An acceptor in a spherical valence band without spin–orbit coupling under uniaxial strain

The Luttinger parameters are γ₁ = 1 and γ₂ = γ₃ = 0.2. With spin-1 matrices J, in effective atomic units, H = 0.9p² − 0.6(p·J)² + 0.05J_z² − 1/r. Enclose E, the lowest level with F_z = L_z + J_z = 0 and even parity, in the 3D continuum.

Bounds are rounded outwards (lower ones down, upper ones up), and each ε up to which W ≥ 0 is proved is rounded down. Gaps and percentages come from the printed numbers.

The bands' inverse masses are 0.6 and 1.8. At p = 0 the states J_z = 1, 0, −1 have energies 0.05, 0 and 0.05, so the lowest edge is E₀ = 0. The kinetic energy is ½p·Gp for a 9×9 matrix G, whose symmetric choice has eigenvalues 0 (×3), 1.2 (×5) and 3. The momenta commute, so 0.6iε_abc J_c can be added to G_ab for free, which makes them 0.6 (×8) and 4.2.

The kinetic energy is at least 0.3p², and the sector's lowest Coulomb level has n = 1, so E ≥ −1/(2·0.6·1²) ≥ −0.8334. From above, the trial function e^(−λr) with nℓ, m, spin = 1s, 0, 0 has ⟨H⟩ = 0.5λ² − λ, and λ = 1 gives E ≤ −0.5.

To prove E ≥ ε, show that H − ε has no negative eigenvalue. For a share t of the kinetic energy, write H − ε = [t(p² + λ²)/2 − 1/r] + W. The bracket is diagonal in the Sturmians, which are Coulomb functions with the common exponent λ and ⟨1/r⟩ = 1. Its entries are tλn − 1, with n = radial nodes + ℓ + 1, so only the first few are negative. W is a sum of squares ‖Xψ‖². Projecting each Xψ on a few Sturmians can only lower it, and leaves a finite matrix (Bazley–Fox).

Take t = 0.59, λ = 1.5 and ε = −0.6638, so that W = ½p·(G − 0.59)p + diag(0.05005, 0.00005, 0.05005). Drop the last term, which is positive. Let c₁ to c₁₀ be ψ's coefficients on (nℓ, m, spin) = (1s, 0, 0), (2s, 0, 0), (3s, 0, 0), (3d, 1, −1), (3d, 0, 0), (3d, −1, 1), (4s, 0, 0), (4d, 1, −1), (4d, 0, 0), (4d, −1, 1). The bracket is nonnegative on all others, and on these it gives
  −0.115c₁² + 0.77c₂² + 1.655c₃² + 1.655c₄² + 1.655c₅² + 1.655c₆² + 2.54c₇² + 2.54c₈² + 2.54c₉² + 2.54c₁₀².
Projected on n ≤ 3, the term in p·(G − t)p adds
  0.2768(c₁ + (√2/3)c₂ − (√3/3)c₃ + (40√2/41)c₄ − (80√6/123)c₅ + (40√2/41)c₆ − (1/3)c₇ + (40√3/123)c₈ − (80/123)c₉ + (40√3/123)c₁₀)²
  + 0.3075(c₂ − (√2/2)c₇ + (20√6/41)c₈ − (40√2/41)c₉ + (20√6/41)c₁₀)²
  + 0.02217(c₄ − (40√3/101)c₅ + (60/101)c₆ + (√6/6)c₈ − (20√2/101)c₉ + (10√6/101)c₁₀)²
  + 0.01613(c₅ − 0.3828c₆ + (√6/6)c₉ − 0.1563c₁₀)²
  + 0.01198(c₆ + (√6/6)c₁₀)²
  + 0.01848(c₈ − (40√3/101)c₉ + (60/101)c₁₀)²
  + 0.01344(c₉ − 0.3828c₁₀)²
  + 0.009986(c₁₀)².
The sum has the diagonal 0.162, 1.14, 1.75, 2.20, 2.38, 2.20, 2.72, 3.09, 3.27, 3.09. Eliminating c₁₀ down to c₁ gives the pivots 3.09, 3.14, 2.91, 2.65, 2.16, 2.18, 1.96, 1.70, 0.970, 0.012. With no negative pivots, E ≥ −0.6638.

Now every square is projected on n ≤ N + 1 and ℓ ≤ max ℓ + 1. The upper bound is Rayleigh–Ritz's on n ≤ N, with its own λ, and both are checked in interval arithmetic.
N | max ℓ | functions | λ | t | lower | upper | gap/binding | seconds, given λ
1 | 0 | 1 | 1.5 | 0.58 | −0.661 | −0.50 | 0.25 | 0.08
2 | 1 | 2 | 1.4 | 0.598 | −0.647 | −0.50 | 0.23 | 0.1
3 | 2 | 6 | 1.4 | 0.598 | −0.6385 | −0.6241 | 0.023 | 0.09
5 | 4 | 17 | 1.4 | 0.59 | −0.6346 | −0.6305 | 0.0065 | 0.09
7 | 5 | 31 | 1.4 | 0.59 | −0.6332 | −0.63143 | 0.0028 | 0.09
10 | 6 | 64 | 1.4 | 0.59 | −0.63239 | −0.63172 | 0.0011 | 0.1
14 | 7 | 104 | 1.4 | 0.59 | −0.63208 | −0.631817 | 4.2e-4 | 0.2
20 | 8 | 200 | 1.4 | 0.59 | −0.631931 | −0.631837 | 1.5e-4 | 0.2
28 | 10 | 358 | 1.4 | 0.59 | −0.631877 | −0.631840 | 5.9e-5 | 0.4
40 | 13 | 634 | 1.4 | 0.59 | −0.631855 | −0.631841 | 2.2e-5 | 1
The binding energy obeys 0.631841 ≤ −E ≤ 0.631855, and relative gaps use its lower end. The earlier lower bounds fall short of the best upper one by 32% (heaviest mass) and 5.1% (the worked projection).

Keeping only the lowest angular momenta, at N = 20 and the same λ, with t searched afresh:
max ℓ | its weight in ψ at N = 40 (uncertified) | lower | upper
0 | 0.9234 | −0.639 | −0.49
2 | 0.0765 | −0.631931 | −0.631831
4 | 4.1e-6 | −0.631931 | −0.631837
6 | 1.7e-10 | −0.631931 | −0.631837

At N = 20 and λ = 1.4, a small t leaves more Sturmians with tλn < 1, and a large t makes W ≥ 0 fail sooner:
t | 1/(tλ) | W ≥ 0 is proved up to ε = | lower
0.06 | 11.9 | −0.0588 | −0.649
0.1 | 7.14 | −0.0980 | −0.6355
0.3 | 2.38 | −0.2940 | −0.63242
0.59 | 1.21 | −0.5782 | −0.631931

The best Ritz function's moments (uncertified), with the first trial's in brackets, are ⟨1/r⟩ ≈ 1.27 (1.00), ⟨r⟩ ≈ 1.22 (1.50), ⟨p²⟩ ≈ 1.86 (1.00) and ⟨J_z²⟩ ≈ 0.0441 (0).

Other levels, bounded the same way:
sector | level | lower | upper | level − E ≥ | ≤
F_z = 1, even | 1 | −0.58543 | −0.58538 | 0.04641 | 0.04648
F_z = 1, odd | 1 | −0.19185 | −0.19183 | 0.43999 | 0.44003
F_z = 0, odd | 1 | −0.15834 | −0.15833 | 0.47350 | 0.47353

Varying the coefficient of J_z²:
coefficient of J_z² | binding at least | at most
0 | 0.63413 | 0.63418
0.025 | 0.63296 | 0.63301
0.05 | 0.63184 | 0.63186
0.1 | 0.62971 | 0.62975
0.2 | 0.62588 | 0.62592